Lower bounds from smaller clusters, for charges (−1, −1, −1, +4, −1) of masses (5, 5, 2, 1.5, 1)

Five point charges move in continuous three-dimensional space, with H = Σ pᵢ²/2mᵢ + Σᵢ<ⱼ qᵢqⱼ/rᵢⱼ and ħ = 1. Particles 1 to 5 have charges −1, −1, −1, +4, −1 and masses 5, 5, 2, 1.5, 1. E is the bottom of the spectrum, at zero total momentum, with identical particles symmetric in space. Labels such as 14 name groups of particles. Bound E by splitting H.

Bounds are rounded outwards (lower ones down, upper ones up), with each ν in the sums over pairs rounded down. Gaps, and percentages of them, come from the printed numbers.

If H is split into pieces, E is at least the sum of their ground energies. An attraction −g/r with kinetic energy νk²/2, where the momentum k is conjugate to the separation, has the ground energy −g²/(2ν). An isolated pair has ν = 1/mᵢ + 1/mⱼ:
attracting pairs | g | ν | energy alone
14, 24 | 4 | 13/15 | −9.231
34 | 4 | 7/6 | −48/7
45 | 4 | 5/3 | −4.8

Drop the repulsions (12, 13, 15, 23, 25, 35) and divide each particle's kinetic energy equally among its attractions. Rounded down, the pairs get ν₁₄ = ν₂₄ = 11/30; ν₃₄ = 2/3; ν₄₅ = 7/6, so E ≥ −½[2 × 16/(11/30) + 16/(2/3) + 16/(7/6)] ≥ −62.494. Better, particle 4 gives 0.48 to 14, 0.49 to 24 and 0.03 to 34. Then ν₁₄ = ν₃₄ = 0.52; ν₂₄ = 0.5266; ν₄₅ = 1, and E ≥ −½[2 × 16/0.52 + 16/0.5266 + 16/1] ≥ −53.962.

At zero total momentum p₁ can be eliminated, and any combination Σcₙpₙ with cⱼ − cᵢ = 1 (and c₁ = 0) is conjugate to the separation of i and j. A semidefinite program picks
k₁₄ = 0.551p₂ + 0.553p₃ + p₄ + 0.527p₅, ν₁₄ = 0.658
k₂₄ = −0.551p₂ + 0.002p₃ + 0.449p₄ − 0.023p₅, ν₂₄ = 0.658
k₃₄ = −0.751p₃ + 0.249p₄ − 0.013p₅, ν₃₄ = 0.882
k₄₅ = −0.001p₃ − 0.12p₄ + 0.88p₅, ν₄₅ = 1.309
To three decimals, Σνk² is 0.4p₂² + 0.699p₃² + 0.864p₄² + 1.197p₅² + 0.4p₂·p₃ + 0.4p₂·p₄ + 0.399p₂·p₅ + 0.399p₃·p₄ + 0.398p₃·p₅ + 0.398p₄·p₅, and twice the kinetic energy is 0.4p₂² + 0.7p₃² + 0.867p₄² + 1.2p₅² + 0.4p₂·p₃ + 0.4p₂·p₄ + 0.4p₂·p₅ + 0.4p₃·p₄ + 0.4p₃·p₅ + 0.4p₄·p₅. Unrounded, the latter minus the former is positive semidefinite. So E ≥ −½[2 × 16/0.658 + 16/0.882 + 16/1.309] ≥ −39.498.

A triple can also keep part of a repulsion. Each takes a positive part of the kinetic form, which fixes its three ν (rounded here, with their shares of the isolated values; the rest of each is spent in triples that lack that pair). Its energy is at least inf (hφ)/φ for its Hamiltonian h and any φ > 0 (Barta). Here log φ is a polynomial of 255 terms in compactified distances, and Bernstein expansions verify the infimum. With optimized shares:
124: potential −2.08/r₁₄ − 2.08/r₂₄ + 1/r₁₂, with ν₁₄ = 0.4298 (50%), ν₂₄ = 0.4298 (50%), ν₁₂ = 0.1229 (31%). Its pair 14 alone would have −5.033, and the triple is above −8.2264.
134 (and likewise 234): potential −1.28/r₁₄ − 1.6/r₃₄ + 1/r₁₃, with ν₁₄ = 0.2490 (29%), ν₃₄ = 0.4067 (35%), ν₁₃ = 0.1551 (22%). Its pair 14 alone would have −3.290, and the triple is above −4.3548.
145 (and likewise 245): potential −0.64/r₁₄ − 1.36/r₄₅ + 1/r₁₅, with ν₁₄ = 0.1219 (14%), ν₄₅ = 0.4741 (28%), ν₁₅ = 0.2637 (22%). Its pair 45 alone would have −1.951, and the triple is above −1.9622.
345: potential −0.8/r₃₄ − 1.28/r₄₅ + 1/r₃₅, with ν₃₄ = 0.2189 (19%), ν₄₅ = 0.4860 (29%), ν₃₅ = 0.3345 (22%). Its pair 45 alone would have −1.686, and the triple is above −1.6983.
So E ≥ −8.2264 − 2 × 4.3548 − 2 × 1.9622 − 1.6983 ≥ −22.559.

From above, 300 correlated Gaussians give E ≤ −21.608, in ball arithmetic. Relative to that energy:
pieces | E ≥ | gap | seconds
pairs, equal shares | −62.494 | 189% | –
pairs, tuned shares | −53.962 | 150% | –
pairs, mixed momenta | −39.498 | 83% | 0.03
triples | −22.559 | 4.4% | 84
Thus −22.559 ≤ E ≤ −21.608, from the row for triples. Triples close 95% of the gap that pairs leave.

The rest is uncertified. The triples' own trial energies add up to −22.479, so up to about 8.4% of their gap comes from bounding them, and the rest from the splitting. With the repulsions dropped, the best triples would give about −38.6. In the Gaussian state the repulsion is 3.57 (12), 4.90 (13, 23), 2.36 (15, 25) and 1.04 (35), or 66% of the pairs' gap of 17.890. Each triple's mean in that state exceeds its bound. The last column is the loss, relative to |E|, of the best splitting without that triple and its copies.
triple | mean | excess, over all copies | loss without it
124 | −8.0354 | 0.1910 | 19%
134 (×2) | −4.1527 | 0.4042 | 27%
145 (×2) | −1.8439 | 0.2366 | 17%
345 | −1.5795 | 0.1188 | 5.6%

The relaxations' optimal ⟨1/r⟩, beside the Gaussian state's:
pairs | coupling | pairs' optimum | triples' optimum | Gaussians
12 | +1 | dropped | 3.4 | 3.57
13, 23 | +1 | dropped | 2.3 | 2.45
14, 24 | −4 | 6.08 | 4.8 | 4.77
15, 25 | +1 | dropped | 1.2 | 1.18
34 | −4 | 4.54 | 3.0 | 2.97
35 | +1 | dropped | 1.0 | 1.04
45 | −4 | 3.06 | 1.5 | 1.27